Li²⁺ in a spherical cavity with a screening cloud: Temple and Lehmann bounds

In atomic units, H = −½∇² − 3/r + 3 − r² acts in the 3D continuum region r < 1, with ψ = 0 at r = 1. The terms after the first two are the potential of a uniform cloud of charge −2 that fills the ball. Enclose E, the second level with ℓ = 1. Levels are counted within that sector.

Bounds, including intermediate ones, are rounded outwards (lower ones down, upper ones up). Gaps and percentages come from the printed numbers.

If E < ρ ≤ E₃, the third level, then (H − E)(H − ρ) ≥ 0. That gives Temple's E ≥ ⟨H⟩ − variance/(ρ − ⟨H⟩) whenever ⟨H⟩ < ρ. The terms 3 − r² are at least 2. Removing the wall at r = 1 lowers every level, to the Coulomb level n = 1 + 3 = 4, so E₃ ≥ −3²/(2·4²) + 2 ≥ 1.718. A share 0.14 of the kinetic energy holds −3/r above its level n = 2, −1.125/0.14. The other 0.86 sees the empty cavity, whose third level exceeds 59.44, so E₃ ≥ 0.86·59.44 − 1.125/0.14 + 2 ≥ 45.08. The tangent 3/r ≤ (11/32)/r² + 72/11 turns the empty cavity's Bessel order 3/2 into 5/4. That function's third positive zero exceeds 10.54, so E₃ ≥ 10.54²/2 − 72/11 + 2 ≥ 51.00. Take ρ = 51.

Put r = x and write the radial function as r f(x). On 0 < x < 1,
  Hf = [−x f″ − 4f′ − (6 − 6x + 2x³)f]/(2x).
The measure is x⁴ dx, and f needs f(1) = 0. The first three basis functions are
  f₁ = 1 − x,  Hf₁ = −1/x + 6 − 3x − x² + x³
  f₂ = x − x²,  Hf₂ = −2/x + 2 + 6x − 3x² − x³ + x⁴
  f₃ = x² − x³,  Hf₃ = −5 + 6x + 6x² − 3x³ − x⁴ + x⁵
i, j | ⟨fᵢ, fⱼ⟩ | ⟨fᵢ, Hfⱼ⟩ | ⟨Hfᵢ, Hfⱼ⟩
1, 1 | 1/105 | 47/630 | 12997/13860
1, 2 | 1/168 | 67/1260 | 1132/1155
2, 2 | 1/252 | 1231/27720 | 7723/6435
1, 3 | 1/252 | 157/3960 | 89389/90090
2, 3 | 1/360 | 169/4620 | 156487/120120
3, 3 | 1/495 | 3877/120120 | 268453/180180

The 2×2 secular equation 165ε² − 6004ε + 33912 = 0 has roots 6.9917 and 29.397 (rounded up), so E ≤ 29.397. Lehmann's vector, which maximizes the Temple bound, is near
  f = 2f₁ − f₂ = 2 − 3x + x²,
  Hf = 10 − 12x + x² + 3x³ − x⁴,
with ⟨H⟩ = 3607/506 ≈ 7.128 and variance 5.652. Subtracting 5.652/43.87 ≈ 0.129 gives E ≥ 6.999.
The 3×3 secular equation ε³ − 100.051ε² + 2378.33ε − 12079.4 ≈ 0 has roots 6.9917, 25.618 and 67.442 (rounded up), so E ≤ 25.618. Lehmann's vector is near
  f = 13f₁ − 34f₂ + 19f₃ = 13 − 47x + 53x² − 19x³,
  Hf = 55/x − 85 − 129x + 203x² − 10x³ − 53x⁴ + 19x⁵,
with ⟨H⟩ = 329081/12844 ≈ 25.621 and variance 25.76. Subtracting 25.76/25.38 ≈ 1.015 gives E ≥ 24.60.

More polynomials close the gap, which is given relative to Δ = E₃ − E ≈ 28.7:
functions | Ritz upper | Temple with Ritz's vector | Lehmann lower | gap/Δ | seconds
2 | 30 | 3 | 6 | 0.84 | 0.003
3 | 25.62 | 24.55 | 24.62 | 0.035 | 0.003
4 | 25.38 | 24.45 | 25.09 | 0.010 | 0.005
5 | 25.3010 | 25.2871 | 25.2938 | 2.5e-4 | 0.005
7 | 25.299683 | 25.299645 | 25.299660 | 8.0e-7 | 0.01
9 | 25.299681336 | 25.299681297 | 25.299681315 | 7.3e-10 | 0.02

The lower bound that each floor gives, with three functions (the last is min Hψ/ψ for a polynomial with two nodes):
floor | ρ | Lehmann
free atom | 1.718 | no bound
shared kinetic energy | 45.08 | 24.313
inverse-square tangent | 51 | 24.621
local energy | 53.9 | 24.725
At ρ = 51, raising the lower bound from 24.62 to 25.299681315 closes 68% of the 3-function gap.

Local-energy bounds on the lowest level at four values of ℓ:
ℓ | lower | upper
0 | −0.999 | −0.998
1 | 6.991 | 6.992
2 | 14.213 | 14.214
3 | 22.356 | 22.357
So E lies above the lowest levels of ℓ = 0, 1, 2 and 3.